A particle in a floor plan of 15 rectangles

· · A · · ·
B · C · · ·
D E F · · ·
G H I J K L
M N O · · ·

The columns are 1, 4, 2, 2, 3 and 2 wide, and the rows, from the top, 3, 2, 1, 1 and 2 high. Bound the lowest eigenvalue λ of the continuum −∇² in the lettered region, with ψ = 0 on its walls. Which shared edges matter most to the lower bound?

Bounds are rounded outwards (lower ones down, upper ones up). Gaps and losses come from the printed bounds.

Enlarging the region lowers λ, so the enclosing 14×9 box gives λ ≥ π²(1/196 + 1/81) ≥ 0.1722. Rounding it into a disc of the same area 47 also lowers it (Faber–Krahn), so λ ≥ 2.4048²π/47 ≥ 0.3865. Along a wall-to-wall chord of length ℓ, the kinetic energy is at least π²/ℓ² per unit probability. Summed over the axis-parallel chords through a point, 1/ℓ² is 1/196 + 1/81 = 277/15876 in I; 1/81 + 1/49 = 130/3969 in F and O; 1/196 + 1/36 = 29/882 in G; 1/49 + 1/36 = 85/1764 in D and M; 1/196 + 1/16 = 53/784 in H; 1/49 + 1/16 = 65/784 in E and N; and no less in A, B, C, J, K and L. So λ ≥ 277π²/15876 ≥ 0.1722.

The inscribed 7×4 rectangle DEFGHIMNO gives λ ≤ 65π²/784 ≤ 0.8183. A better trial state mixes the normalized ground states of two rectangles, each extended by zero: u₁ on DEFGHIMNO (7×4, level 0.8183) and u₂ on ACFIO (2×9, level 2.590). Where they overlap, (∫uᵢuⱼ, ∫∇uᵢ·∇uⱼ) is (0.150, 0.0488) for u₁u₂. These are rounded to the safe side, and ψ = 25u₁ + u₂ has ∫ψ² ≥ 633.5 and ∫|∇ψ|² ≤ 516.4675, so λ ≤ 0.8153.

Hersch's method gives each shared edge its own number p, and adds p∫ψ² over that edge to the energy on one side and −p∫ψ² on the other, which changes nothing in total. Each rectangle then separates into intervals with these Robin coefficients at their ends (∞ at walls), and λ is at least the lowest rectangle's level. The table gives each interval's two coefficients and its ground state, with rounded constants and coordinates measured within the rectangle, and adds up the exact levels, each rounded down.

rectangle | x ends: ground state | y ends: ground state | level ≥
A | (∞, ∞): sin(πx/2) | (−1.297, ∞): sinh(1.30(3−y)) | 2.467 − 1.680 = 0.787
B | (∞, ∞): sin(πx) | (−3.013, ∞): sinh(3.01(2−y)) | 9.869 − 9.078 = 0.791
C | (∞, ∞): sin(πx/2) | (−1.296, 1.297): sinh(1.30(2−y) + 3.9) | 2.467 − 1.680 = 0.787
D | (∞, −0.675): sin(0.956x) | (−0.805, 3.013): sinh(0.355(1−y) + 0.12) | 0.913 − 0.126 = 0.787
E | (0.675, −0.045): sin(0.258x + 0.37) | (−0.747, ∞): sin(0.850(1−y)) | 0.066 + 0.721 = 0.787
F | (0.045, ∞): sin(0.813(2−x)) | (−0.495, 1.296): sin(0.354(1−y) + 0.27) | 0.661 + 0.125 = 0.786
G | (∞, −0.944): sin(0.408x) | (−0.005, 0.805): cos(0.789y + 0.0063) | 0.166 + 0.622 = 0.788
H | (0.944, 0.24): sin(0.419x + 0.42) | (0.015, 0.747): cos(0.782y − 0.019) | 0.175 + 0.611 = 0.786
I | (−0.24, 3.013): sin(0.473(2−x) + 0.16) | (0.127, 0.495): cos(0.751y − 0.17) | 0.223 + 0.563 = 0.786
J | (−3.013, 3.013): exp(−3.013x) | (∞, ∞): sin(πy) | −9.079 + 9.869 = 0.790
K | (−3.013, 3.013): exp(−3.013x) | (∞, ∞): sin(πy) | −9.079 + 9.869 = 0.790
L | (−3.013, ∞): sinh(3.01(2−x)) | (∞, ∞): sin(πy) | −9.078 + 9.869 = 0.791
M | (∞, −0.944): sin(0.408x) | (∞, 0.005): sin(0.789y) | 0.166 + 0.621 = 0.787
N | (0.944, 0.279): sin(0.430x + 0.43) | (∞, −0.015): sin(0.776y) | 0.184 + 0.601 = 0.785
O | (−0.279, ∞): sin(0.551(2−x)) | (∞, −0.127): sin(0.695y) | 0.303 + 0.483 = 0.786

Hence λ ≥ 0.785, set by N. Subdividing tightens this. Each row below uses the optimal p on its grid for the lower bound, and Rayleigh–Ritz with piecewise biquadratic functions for the upper one. Graded parts grow as 1:3:5:… from both ends.

parts per side | numbers p | functions | lower | upper | gap/upper | time
1 | 18 | 37 | 0.786 | 0.806 | 2.5% | 9 ms
2 equal | 96 | 193 | 0.790 | 0.801 | 1.4% | 20 ms
4 equal | 432 | 865 | 0.7947 | 0.7995 | 0.60% | 60 ms
8 equal | 1824 | 3649 | 0.7969 | 0.7991 | 0.28% | 0.2 s
8 graded | 1824 | 3649 | 0.79797 | 0.79890 | 0.12% | 0.2 s
16 graded | 7488 | 14977 | 0.79859 | 0.79886 | 0.034% | 1.0 s

The certificate's 0.785 closes 97% of the gap between Faber–Krahn's 0.3865 and the upper bound 0.79886.

The undivided rectangles give 0.7866 with optimal p. Here one edge at a time is held at p = 0, a plain Neumann cut, and the others are re-optimized.

edge | size of its best p | λ ≥ | loss
E–H | 0.75 | 0.5296 | 0.2570
M–N | 0.94 | 0.7362 | 0.0504
C–F | 1.30 | 0.7456 | 0.0410
F–I | 0.50 | 0.7475 | 0.0391
I–J | 3.01 | 0.7484 | 0.0382
G–H | 0.94 | 0.7497 | 0.0369
N–O | 0.28 | 0.7650 | 0.0216
H–I | 0.24 | 0.7743 | 0.0123
I–O | 0.13 | 0.7825 | 0.0041
D–E | 0.68 | 0.7826 | 0.0040
D–G | 0.81 | 0.7835 | 0.0031
B–D | 3.01 | 0.7845 | 0.0021
H–N | 0.01 | 0.7857 | 0.0009
A–C | 1.30 | 0.7865 | 0.0001

No other edge costs more than the last row. The largest p, 3.01 at B–D (tied with three others), isn't the most needed: its two rectangles hold 0.2% of the best trial state, and those of E–H hold 41%.